Density-matrix bounds for HNOH⁺ as O–N–H1 bends, (8e, 8o)

The model geometry is planar Cs, with these bond lengths in Å: N–O 1.21; N–H1 1.05; O–H2 1.00. Angles: H1–N–O 106°, H2–O–N 111°. Dihedral: H1–N–O–H2 180°. From there the angle O–N–H1 is set to θ = 90°, 105°, 120°, 135°, 150°, 165° and 180°, the two arms turning rigidly in the molecular plane. At each point H is the Coulomb Hamiltonian of 8 electrons in the 8 natural orbitals of a ¹A′ CASSCF/cc-pVDZ solution, with 4 inner orbitals (4 a′) kept full. This finite model is defined by its integrals in double precision, and its lower bounds say nothing about the continuum.

Orbitals at 105° (Cs labels; main atomic weights):
1 (a′): mixed; N 2p 33%, O 2p 30%, H1 1s 15%
2 (a′): mixed; O 2p 40%, N 2p 27%, H2 1s 13%
3 (a′): σ(N–O); O 2p 50%, N 2p 38%
4 (a″): π(N–O); O 2p 69%, N 2p 30%
5 (a″): π*(N–O); N 2p 65%, O 2p 28%
6 (a′): σ*(N–O); N 2p 39%, O 2p 27%
7 (a′): σ*(N–H1, O–H2); H2 1s 36%, H1 1s 19%, O 2p 13%, non-valence 11%
8 (a′): σ*(N–H1, O–H2); H1 1s 40%, H2 1s 25%, non-valence 11%

E(θ) is H's lowest singlet eigenvalue, in millihartree (mEh) from −130.055 hartree. The correlation energy will mean its depth below the restricted Hartree–Fock solution of H that is reached from Φ, the closed-shell determinant of these orbitals with most weight in that state. How do the lower bounds hold up along this path, and do MP2 or coupled cluster fall below them?

Energy bounds are rounded outwards (lower ones down, upper ones up), and MP2, CCSD and CCSD(T) energies towards E. The bounds' gaps, and the percentages that follow, come from the printed numbers.

⟨H⟩ is linear in the one- and two-electron density matrices (the moments), so its minimum under conditions that every state obeys is a lower bound, here certified in interval arithmetic. The minimizing moments are called the optimum. With annihilators a, occupations n = a†a and their total N, ⟨B†B⟩ ≥ 0 for any linear combination B of monomials aa (D), a†a† (Q) or a†a (G). For aaa (T1) or a†aa (T2), the three-electron terms cancel in ⟨B†B + BB†⟩ ≥ 0. The moments are spin-invariant, and obey the sum rules ⟨X(N − 8)⟩ = ⟨XS_z⟩ = 0 for X = 1 or a†a.

Full CI gives the trial state Ψ (¹A′), which is numerically exact, so the gaps below are the lower bounds' own slack.
θ | natural occupations | weight of Φ | correlation energy | E ≤
90° | 1.98 1.98 1.97 1.93 0.07 0.03 0.02 0.02 | 0.93 | 152 | −138.271
105° | 1.98 1.98 1.97 1.93 0.07 0.03 0.02 0.02 | 0.93 | 150 | −151.481
120° | 1.98 1.98 1.97 1.93 0.07 0.03 0.02 0.02 | 0.93 | 149 | −142.669
135° | 1.98 1.98 1.97 1.93 0.07 0.03 0.02 0.02 | 0.93 | 148 | −119.239
150° | 1.98 1.98 1.97 1.93 0.07 0.03 0.02 0.02 | 0.93 | 148 | −88.809
165° | 1.98 1.98 1.97 1.93 0.07 0.03 0.02 0.02 | 0.93 | 145 | −61.155
180° | 1.98 1.98 1.97 1.93 0.07 0.03 0.02 0.01 | 0.93 | 142 | −48.558

Lower bounds, with each gap as a share of the correlation energy:
θ | DQ | DQG | DQG+T1 | DQG+T1+T2
90° | −1099 (632%) | −149.49 (7.4%) | −142.35 (2.7%) | −138.886 (0.40%)
105° | −1176 (683%) | −163.05 (7.7%) | −155.49 (2.7%) | −152.078 (0.40%)
120° | −1215 (720%) | −154.70 (8.1%) | −146.72 (2.7%) | −143.261 (0.40%)
135° | −1226 (748%) | −131.66 (8.4%) | −123.40 (2.8%) | −119.837 (0.40%)
150° | −1206 (755%) | −101.50 (8.6%) | −93.09 (2.9%) | −89.416 (0.41%)
165° | −1140 (744%) | −74.14 (9.0%) | −65.55 (3.0%) | −61.761 (0.42%)
180° | −859 (571%) | −60.59 (8.5%) | −53.45 (3.4%) | −49.156 (0.42%)
mean seconds | 0.3 | 0.4 | 0.9 | 6.3

Next is the DQG optimum, uncertified. An eigenvalue is the least value of a condition's mean square over B with coefficients of norm 1 (– if above −10⁻⁵).
θ | DQG gap | largest difference from Ψ's occupations | T1 eigenvalue | T2 eigenvalue | gap closed by T1
90° | 11.219 | 0.010 | −0.0060 | −0.0082 | 64%
105° | 11.569 | 0.010 | −0.0060 | −0.0081 | 65%
120° | 12.031 | 0.011 | −0.0061 | −0.0084 | 66%
135° | 12.421 | 0.011 | −0.0065 | −0.0089 | 67%
150° | 12.691 | 0.011 | −0.0070 | −0.0095 | 66%
165° | 12.985 | 0.011 | −0.0072 | −0.0098 | 66%
180° | 12.032 | 0.011 | −0.0070 | −0.010 | 59%

At 105°, Ψ has the leading weights |22220000⟩ 0.932, |22202000⟩ 0.023, |22111100⟩ 0.011 (digits are occupations of that point's natural orbitals, in order). The DQG optimum violates T1, for example on orbitals 1 [mixed], 4 [π(N–O)] and 5 [π*(N–O)]. Take B₁ = a₄↑a₁↓a₁↑ and B₂ = a₅↓a₅↑a₄↑ (braces are anticommutators).
rounded mean of | Ψ | DQG
{B₁†, B₁} = n₁↑n₁↓n₄↑ + (1−n₁↑)(1−n₁↓)(1−n₄↑) = 1 − n₁↑ − n₁↓ − n₄↑ + n₁↑n₁↓ + n₁↑n₄↑ + n₁↓n₄↑ | 0.9518 | 0.9517
{B₂†, B₂} = n₄↑n₅↑n₅↓ + (1−n₄↑)(1−n₅↑)(1−n₅↓) | 0.0007 | 0.0000
{B₁†, B₂} = [n₄↑ + (1−n₄↑)]a†₁↑a†₁↓a₅↓a₅↑ = a†₁↑a†₁↓a₅↓a₅↑ | −0.0135 | −0.0358
In the last column B₂ has a mean square of about zero, which by Cauchy–Schwarz leaves no room for such a cross term. For B = B₁ + 17B₂, ⟨B†B + BB†⟩ = 0.9517 + 289×0.0000 − 34×0.0358 = −0.2655, against 0.6951 in Ψ. Alone, this 2×2 block gives E ≥ −162.99, closing 0.5% of the gap.

That optimum also violates T2, for example on orbitals 3 [σ(N–O)], 5 [π*(N–O)] and 6 [σ*(N–O)]. Take B₁ = a†₅↓a₅↑a₃↑ and B₂ = a†₆↓a₆↑a₃↑.
rounded mean of | Ψ | DQG
{B₁†, B₁} = n₃↑n₅↑(1−n₅↓) + (1−n₃↑)(1−n₅↑)n₅↓ = n₅↓ + n₃↑n₅↑ − n₃↑n₅↓ − n₅↑n₅↓ | 0.0104 | 0.0102
{B₂†, B₂} = n₃↑n₆↑(1−n₆↓) + (1−n₃↑)(1−n₆↑)n₆↓ | 0.0025 | 0.0005
{B₁†, B₂} = [n₃↑ + (1−n₃↑)]a†₅↑a†₆↓a₆↑a₅↓ = a†₅↑a†₆↓a₆↑a₅↓ | −0.0025 | −0.0034
In the last column the cross term's size exceeds the Cauchy–Schwarz limit √(0.0102×0.0005) = 0.0023. For B = B₁ + 3B₂, ⟨B†B + BB†⟩ = 0.0102 + 9×0.0005 − 6×0.0034 = −0.0057, against 0.0179 in Ψ. Alone, this 2×2 block gives E ≥ −163.01, closing 0.3% of the gap.

At 165°, where the DQG gap is largest in mEh, Ψ has the leading weights |22220000⟩ 0.933, |22202000⟩ 0.022, |22111100⟩ 0.011. The DQG optimum violates T1, for example on orbitals 2 [σ(O–H2)], 4 [π(N–O)], 5 [π*(N–O)] and 7 [σ*(O–H2)]. Take B₁ = a₇↓a₄↑a₂↑ and B₂ = a₅↑a₄↓a₄↑.
rounded mean of | Ψ | DQG
{B₁†, B₁} = n₂↑n₄↑n₇↓ + (1−n₂↑)(1−n₄↑)(1−n₇↓) = 1 − n₂↑ − n₄↑ − n₇↓ + n₂↑n₄↑ + n₂↑n₇↓ + n₄↑n₇↓ | 0.0037 | 0.0007
{B₂†, B₂} = n₄↑n₄↓n₅↑ + (1−n₄↑)(1−n₄↓)(1−n₅↑) | 0.0013 | 0.0005
{B₁†, B₂} = −[n₄↑ + (1−n₄↑)]a†₂↑a†₇↓a₅↑a₄↓ = −a†₂↑a†₇↓a₅↑a₄↓ | −0.0002 | −0.0026
In the last column the cross term's size exceeds the Cauchy–Schwarz limit √(0.0007×0.0005) = 0.0006. For B = B₁ + B₂, ⟨B†B + BB†⟩ = 0.0007 + 0.0005 − 2×0.0026 = −0.0040, against 0.0046 in Ψ. Alone, this 2×2 block gives E ≥ −74.04, closing 0.8% of the gap.

That optimum also violates T2, for example on orbitals 1 [σ(N–H1)], 2 [σ(O–H2)], 5 [π*(N–O)] and 7 [σ*(O–H2)]. Take B₁ = a†₅↓a₇↑a₁↑ and B₂ = a†₅↓a₇↑a₂↑.
rounded mean of | Ψ | DQG
{B₁†, B₁} = n₁↑(1−n₅↓)n₇↑ + (1−n₁↑)n₅↓(1−n₇↑) = n₅↓ − n₁↑n₅↓ + n₁↑n₇↑ − n₅↓n₇↑ | 0.0088 | 0.0100
{B₂†, B₂} = n₂↑(1−n₅↓)n₇↑ + (1−n₂↑)n₅↓(1−n₇↑) | 0.0029 | 0.0005
{B₁†, B₂} = [(1−n₅↓)n₇↑ − n₅↓(1−n₇↑)]a†₁↑a₂↑ = −(n₅↓ − n₇↑)a†₁↑a₂↑ | −0.0035 | −0.0053
In the last column the cross term's size exceeds the Cauchy–Schwarz limit √(0.0100×0.0005) = 0.0022. For B = B₁ + 2B₂, ⟨B†B + BB†⟩ = 0.0100 + 4×0.0005 − 4×0.0053 = −0.0092, against 0.0064 in Ψ. Alone, this 2×2 block gives E ≥ −74.04, closing 0.8% of the gap.

At 180°, Ψ has the leading weights |22220000⟩ 0.935, |22202000⟩ 0.021, |22111100⟩ 0.012. The DQG optimum violates T1, for example on orbitals 2 [σ(O–H2)], 4 [π(N–O)], 5 [π*(N–O)] and 7 [σ*(O–H2)]. Take B₁ = a₅↑a₄↓a₄↑ and B₂ = a₇↓a₄↑a₂↑.
rounded mean of | Ψ | DQG
{B₁†, B₁} = n₄↑n₄↓n₅↑ + (1−n₄↑)(1−n₄↓)(1−n₅↑) = 1 − n₄↑ − n₄↓ − n₅↑ + n₄↑n₄↓ + n₄↑n₅↑ + n₄↓n₅↑ | 0.0020 | 0.0015
{B₂†, B₂} = n₂↑n₄↑n₇↓ + (1−n₂↑)(1−n₄↑)(1−n₇↓) | 0.0031 | −0.0004
{B₁†, B₂} = −[n₄↑ + (1−n₄↑)]a†₄↓a†₅↑a₇↓a₂↑ = −a†₄↓a†₅↑a₇↓a₂↑ | −0.0002 | −0.0027
The last column's −0.0004 for B₂ is already impossible, and the cross term makes it worse. For B = B₁ + B₂, ⟨B†B + BB†⟩ = 0.0015 − 0.0004 − 2×0.0027 = −0.0043, against 0.0047 in Ψ. Alone, this 2×2 block, the better of two tried, gives E ≥ −60.48, closing 0.9% of the gap.

MP2, CCSD (iterated from the CISD amplitudes) and CCSD(T) are floating-point values for the same H, on the restricted Hartree–Fock solution that Φ relaxes to.
θ | HOMO–LUMO gap (hartree) | MP2 | CCSD | CCSD(T)
90° | 0.88 | −121.0 | −136.33 | −137.36
105° | 0.87 | −133.5 | −149.62 | −150.60
120° | 0.87 | −124.0 | −140.82 | −141.81
135° | 0.87 | −99.9 | −117.35 | −118.38
150° | 0.87 | −69.0 | −86.85 | −87.94
165° | 0.87 | −41.9 | −59.20 | −60.28
180° | 0.77 | −32.5 | −46.4 | −47.66
All the values shown lie above the upper bounds, and so above E.

One point's lower bound and another's upper bound enclose E(180°) − E(105°), which the trial energies put at 102.923.
conditions | at least | at most | width over that
DQG | −60.59 − (−151.481) = 90.891 | −48.558 − (−163.05) = 114.492 | 23%
DQG+T1 | −53.45 − (−151.481) = 98.031 | −48.558 − (−155.49) = 106.932 | 8.6%
DQG+T1+T2 | −49.156 − (−151.481) = 102.325 | −48.558 − (−152.078) = 103.52 | 1.2%
DQG+T1 proves that 105° is the lowest of these points in this orbital space, whereas DQG cannot rule out 120°.